The order of the low levels of two electrons on five charges 3/2 (regular pentagon, R = 1.5 bohr)

Two electrons move in the continuum around fixed point charges: X(1), X(2), X(3), X(4) and X(5) go round a regular pentagon of side R, where R = 1.5. In atomic units Ĥ = h₁ + h₂ + 1/r₁₂, with h = −∇²/2 − (3/2)/r_X(1) − (3/2)/r_X(2) − (3/2)/r_X(3) − (3/2)/r_X(4) − (3/2)/r_X(5). Energies omit the Coulomb energy among the centres, 5·(9/4)/1.5 + 5·(9/4)/2.427 ≈ 12.135. The point group is D5h, with X(1) at (1.28, 0, 0) and the others placed by symmetry. Levels are numbered 1¹A₁′, 2¹A₁′, … in each sector. How much of their order can be proved?

Bounds are rounded outwards (lower ones down, upper ones up). Gaps come from the printed numbers.

The states of h below −1.52 are counted by the eigenvalues above 1 of its Birman–Schwinger kernel. Expanding that in 1425 Sturmians, with a bound on the rest, shows that eigenvalue number 24 is at most 0.965, so there are only 23: 4×a₁′ + 3×e₁′ + 3×e₂′ + 3×a₂″ + e₁″ + e₂″. Gaussian orbitals |i⟩ approximate those, and e₁″ + 2×a₁′ + e₁′ + e₂′ more allow for correlation. Bounds on their residuals prove h ≥ Σ eᵢ|i⟩⟨i| − 1.52(1 − P), where P projects on all 31. These are the main ones used below, with their radius about the centre of charge and their e:

orbital | √⟨r²⟩ | e
1a₁′ | 1.24 | −5.010
1e₁′ | 1.46 | −4.282
1e₂′ | 1.67 | −3.313
1a₂″ | 1.65 | −3.121
2a₁′ | 1.9 | −2.772
1e₁″ | 2.1 | −2.383
3a₁′ | 2.3 | −2.325

Without repulsion a configuration has its bare energy, the sum of its e. A state with an electron outside P is only known to lie above −5.010 − 1.52 = −6.530, a ceiling on every bound from these orbitals. Bazley's projection restores part of the repulsion: by Cauchy–Schwarz, 1/r₁₂ is at least the operator that is (Q r₁₂ Q)⁻¹ on a set Q of configurations and 0 elsewhere, so that replacement lowers every level. Here Q holds all 961 products, and the true Ĥ in the same space gives upper bounds (89 s). Each gap is relative to the level's distance below the one-electron ion at −5.010.

level | leading configuration (uncertified) | its bare energy | lower | upper | gap
1¹A₁′ | (1a₁′)² 96% | −5.010 − 5.010 = −10.020 | −9.324 | −9.301 | 0.54%
1³E₁′ | 1a₁′ 1e₁′ 99% | −5.010 − 4.282 = −9.292 | −8.784 | −8.777 | 0.19%
1¹E₁′ | 1a₁′ 1e₁′ 95% | −5.010 − 4.282 = −9.292 | −8.500 | −8.450 | 1.5%
1¹E₂′ | (1e₁′)² 74% | −4.282 − 4.282 = −8.564 | −8.049 | −8.041 | 0.26%
1³A₂′ | (1e₁′)² 99% | −4.282 − 4.282 = −8.564 | −8.013 | −8.001 | 0.40%
2¹A₁′ | (1e₁′)² 92% | −4.282 − 4.282 = −8.564 | −7.850 | −7.788 | 2.2%
1³E₂′ | 1a₁′ 1e₂′ 98% | −5.010 − 3.313 = −8.323 | −7.784 | −7.763 | 0.76%
1³A₂″ | 1a₁′ 1a₂″ 98% | −5.010 − 3.121 = −8.131 | −7.611 | −7.594 | 0.66%
2¹E₂′ | 1a₁′ 1e₂′ 68% | −5.010 − 3.313 = −8.323 | −7.595 | −7.512 | 3.3%
1¹A₂″ | 1a₁′ 1a₂″ 96% | −5.010 − 3.121 = −8.131 | −7.523 | −7.484 | 1.6%
1³A₁′ | 1a₁′ 2a₁′ 97% | −5.010 − 2.772 = −7.782 | −7.275 | −7.262 | 0.58%
3¹A₁′ | 1a₁′ 2a₁′ 91% | −5.010 − 2.772 = −7.782 | −7.173 | −7.137 | 1.7%
2³E₂′ | 1e₁′ 1e₂′ 97% | −4.282 − 3.313 = −7.595 | −7.166 | −7.155 | 0.51%
2³E₁′ | 1e₁′ 1e₂′ 98% | −4.282 − 3.313 = −7.595 | −7.059 | −7.032 | 1.3%
1¹E₁″ | 1a₁′ 1e₁″ 57% | −5.010 − 2.383 = −7.393 | −6.989 | −6.979 | 0.51%
2¹E₁′ | 1e₁′ 1e₂′ 83% | −4.282 − 3.313 = −7.595 | −6.984 | −6.923 | 3.2%
1³E₁″ | 1a₁′ 1e₁″ 67% | −5.010 − 2.383 = −7.393 | −6.954 | −6.938 | 0.83%
3¹E₂′ | 1e₁′ 1e₂′ 69% | −4.282 − 3.313 = −7.595 | −6.904 | −6.841 | 3.4%
2³A₁′ | 1a₁′ 3a₁′ 98% | −5.010 − 2.325 = −7.335 | −6.894 | −6.873 | 1.1%
4¹A₁′ | 1a₁′ 3a₁′ 95% | −5.010 − 2.325 = −7.335 | −6.877 | −6.848 | 1.6%
2³E₁″ | 1e₁′ 1a₂″ 67% | −4.282 − 3.121 = −7.403 | −6.858 | −6.835 | 1.3%

The same calculation puts every other level at −6.774 or above, so exactly 5·1 + 6·2 + 4·3 + 6·6 = 65 states lie lower, counting each level's spin and spatial degeneracy. The proved order is 1¹A₁′ < 1³E₁′ < 1¹E₁′ < 1¹E₂′ < 1³A₂′ < 2¹A₁′ < 1³E₂′ < {1³A₂″, 2¹E₂′, 1¹A₂″} < 1³A₁′ < {3¹A₁′, 2³E₂′} < 2³E₁′ < {1¹E₁″, 2¹E₁′, 1³E₁″} < {3¹E₂′, 2³A₁′, 4¹A₁′, 2³E₁″}, with chains of overlapping enclosures in braces. Within braces, 1³A₂″ lies below 1¹A₂″; 1¹E₁″ lies below 1³E₁″; 2³A₁′ lies below 2³E₁″. Repulsion puts 1³E₁″ below 3¹E₂′, although 1a₁′ 1e₁″ starts 0.202 above 1e₁′ 1e₂′.

Separate Temple–Lehmann bounds with correlated Gaussians narrow 1¹A₁′ to [−9.3044331, −9.3044219], 1³E₁′ to [−8.7776333, −8.7776040], 1¹E₁′ to [−8.4577232, −8.4576431], 2¹A₁′ to [−7.7990, −7.7977], 3¹A₁′ to [−7.1469, −7.1440] and 4¹A₁′ to [−6.8641, −6.8577]. That sharpens the order to 1¹A₁′ < 1³E₁′ < 1¹E₁′ < 1¹E₂′ < 1³A₂′ < 2¹A₁′ < 1³E₂′ < {1³A₂″, 2¹E₂′, 1¹A₂″} < 1³A₁′ < 2³E₂′ < 3¹A₁′ < 2³E₁′ < {1¹E₁″, 2¹E₁′, 1³E₁″} < {3¹E₂′, 2³A₁′, 4¹A₁′, 2³E₁″}. Within braces, 1³A₂″ lies below 1¹A₂″; 1¹E₁″ lies below 1³E₁″; 2³A₁′ lies below 4¹A₁′ and 2³E₁″.

Where one configuration makes up at least half of both a triplet and a singlet of the same symmetry, the best of these enclosures test Hund's rule. The means are those of the pure configuration in each spin:

configuration | levels | ⟨r₁₂⟩ | ⟨1/r₁₂⟩ | singlet − triplet | lower level
1a₁′ 1e₁′ | 1³E₁′, 1¹E₁′ | 2.12, 1.41 | 0.528, 0.927 | [0.3198808, 0.3199902] | triplet
1a₁′ 1e₂′ | 1³E₂′, 2¹E₂′ | 1.97, 1.88 | 0.578, 0.750 | [0.168, 0.272] | triplet
1a₁′ 1a₂″ | 1³A₂″, 1¹A₂″ | 2.06, 1.80 | 0.556, 0.702 | [0.071, 0.127] | triplet
1a₁′ 2a₁′ | 1³A₁′, 3¹A₁′ | 2.14, 2.02 | 0.548, 0.715 | [0.1151, 0.1310] | triplet
1e₁′ 1e₂′ | 2³E₂′, 3¹E₂′ | 2.49, 1.59 | 0.446, 0.860 | [0.251, 0.325] | triplet
1e₁′ 1e₂′ | 2³E₁′, 2¹E₁′ | 2.07, 2.01 | 0.571, 0.735 | [0.048, 0.136] | triplet
1a₁′ 1e₁″ | 1³E₁″, 1¹E₁″ | 2.29, 2.26 | 0.504, 0.554 | [−0.051, −0.025] | singlet
1a₁′ 3a₁′ | 2³A₁′, 4¹A₁′ | 2.43, 2.41 | 0.470, 0.509 | [0.0089, 0.0363] | triplet